Effective mass along ∇y from the ground state's density, in a centred rectangular lattice with plane group c2mm

In the infinite continuum, H = −∇² + (∇²√ρ)/√ρ has ground state √ρ, where

ρ = 1 − 0.8 C₁ + 0.8 C₂
C₁ = cos x cos y
C₂ = cos 2x cos 2y

The coordinates are the phases of the reciprocal basis vectors, in which ∇² = ∂x² + 2∂y². For small k along ∇y the lowest band is φ|k|². Bound φ = m/m*, which is also a mean-field condensate's superfluid fraction at this density.

Bounds are rounded outwards (lower ones down, upper ones up). Percentages come from the printed numbers.

For periodic u, the state √ρ exp(iκ(y + u)) has energy κ²J, where J = ⟨ρ|∇(y + u)|²⟩ is a mean over the cell. The best u is exact to order κ², so φ = min J/2. Subdivision and a term-by-term estimate prove 0.09 ≤ ρ ≤ 2.6, so φ ≥ 0.09. By Cauchy–Schwarz, any conserved current also gives a lower bound. A uniform one gives φ ≥ 1/⟨1/ρ⟩ ≥ 0.62, and straight streamlines (Leggett) the mean of each line's harmonic mean, φ ≥ 0.65. At fixed y, ρ averages to 1, so no u(y) improves on φ ≤ 1.

Any u has a residual r = ∇·ρ∇(y + u), and correcting it would lower J by exactly ⟨r (−∇·ρ∇)⁻¹ r⟩. Replacing ρ there by its extremes puts the minimum between J − R/0.09 and J − R/2.6, where R = ⟨r (−∇²)⁻¹ r⟩. These eight waves are needed, with −∇²f = tf:

wave | t | mean square
f₁ = cos x sin y | 3 | 1/4
f₂ = cos 2x sin 2y | 12 | 1/4
f₃ = sin 2y | 8 | 1/2
f₄ = cos 3x sin y | 11 | 1/4
f₅ = cos x sin 3y | 19 | 1/4
f₆ = cos 3x sin 3y | 27 | 1/4
f₇ = sin 4y | 32 | 1/2
f₈ = cos 4x sin 4y | 48 | 1/4

∇y·∇C₁ = −2 f₁ and ∇y·∇C₂ = −4 f₂. So u = 0 has r = 1.6 f₁ − 3.2 f₂ and R = 1.6²×(1/4)/3 + 3.2²×(1/4)/12 ≈ 0.4267, giving −1.38 ≤ φ ≤ 0.92, which gains nothing from below. Next vary u in f₁ and f₂.

−∇·(C₁∇f₁) = (3/2) f₂ + f₃
−∇·(C₂∇f₁) = (3/4) f₁ − (1/4) f₄ + (5/4) f₅ + (9/4) f₆
−∇·(C₁∇f₂) = (3/2) f₁ + (5/2) f₄ + (7/2) f₅ + (9/2) f₆
−∇·(C₂∇f₂) = 4 f₇ + 6 f₈

With coefficients c₁ and c₂, J = 2 − 0.8 c₁ + 1.6 c₂ + 0.9 c₁² − 0.6 c₁c₂ + 3 c₂². Near its minimum, u = 0.37 f₁ − 0.23 f₂ has J ≈ 1.669 and
r = −0.008 f₁ + 0.004 f₂ + 0.296 f₃ − 0.386 f₄ − 1.014 f₅ − 1.494 f₆ + 0.736 f₇ + 1.104 f₈.
Then R ≈ 0.0579 (its largest parts being 36% from f₆, 23% from f₅ and 15% from f₇), so 0.51 ≤ φ ≤ 0.83. The best u has the symmetry of ∇y·∇ρ, and all such waves up to a cutoff give:

symmetrized waves in u | J/2 ≤ | φ ≥ | φ ≤ | width/(1 − φ) | time
4 with t ≤ 12 | 0.83 | 0.57 | 0.83 | 128% | 5 ms
9 with t ≤ 32 | 0.809 | 0.729 | 0.807 | 38% | 0.7 ms
20 with t ≤ 72 | 0.802 | 0.776 | 0.801 | 12% | 1 ms
44 with t ≤ 164 | 0.7977 | 0.7951 | 0.7976 | 1.2% | 5 ms
97 with t ≤ 352 | 0.79718 | 0.79697 | 0.79718 | 0.10% | 2 ms
215 with t ≤ 779 | 0.7971365 | 0.7971288 | 0.7971362 | 0.0036% | 8 ms
454 with t ≤ 1644 | 0.79713495 | 0.79713488 | 0.79713495 | 3.5×10⁻⁵% | 18 ms

So 1.25449273 ≤ m*/m ≤ 1.25449285. Second order in ρ − 1 gives 1 − 0.4267/2, which is provably too low, by about 5.2% of 1 − φ. Along ∇x, φ lies in [0.904, 0.905], so that direction is lighter.

Changing the modulation gives:

ρ | second order | certified φ
1 − 0.4 C₁ + 0.4 C₂ | 0.947 | [0.951, 0.952]
1 + 0.4 C₁ − 0.4 C₂ | 0.947 | [0.931, 0.932]
1 + 0.8 C₂ | 0.893 | [0.879, 0.880]
1 − 0.8 C₁ | 0.893 | [0.879, 0.880]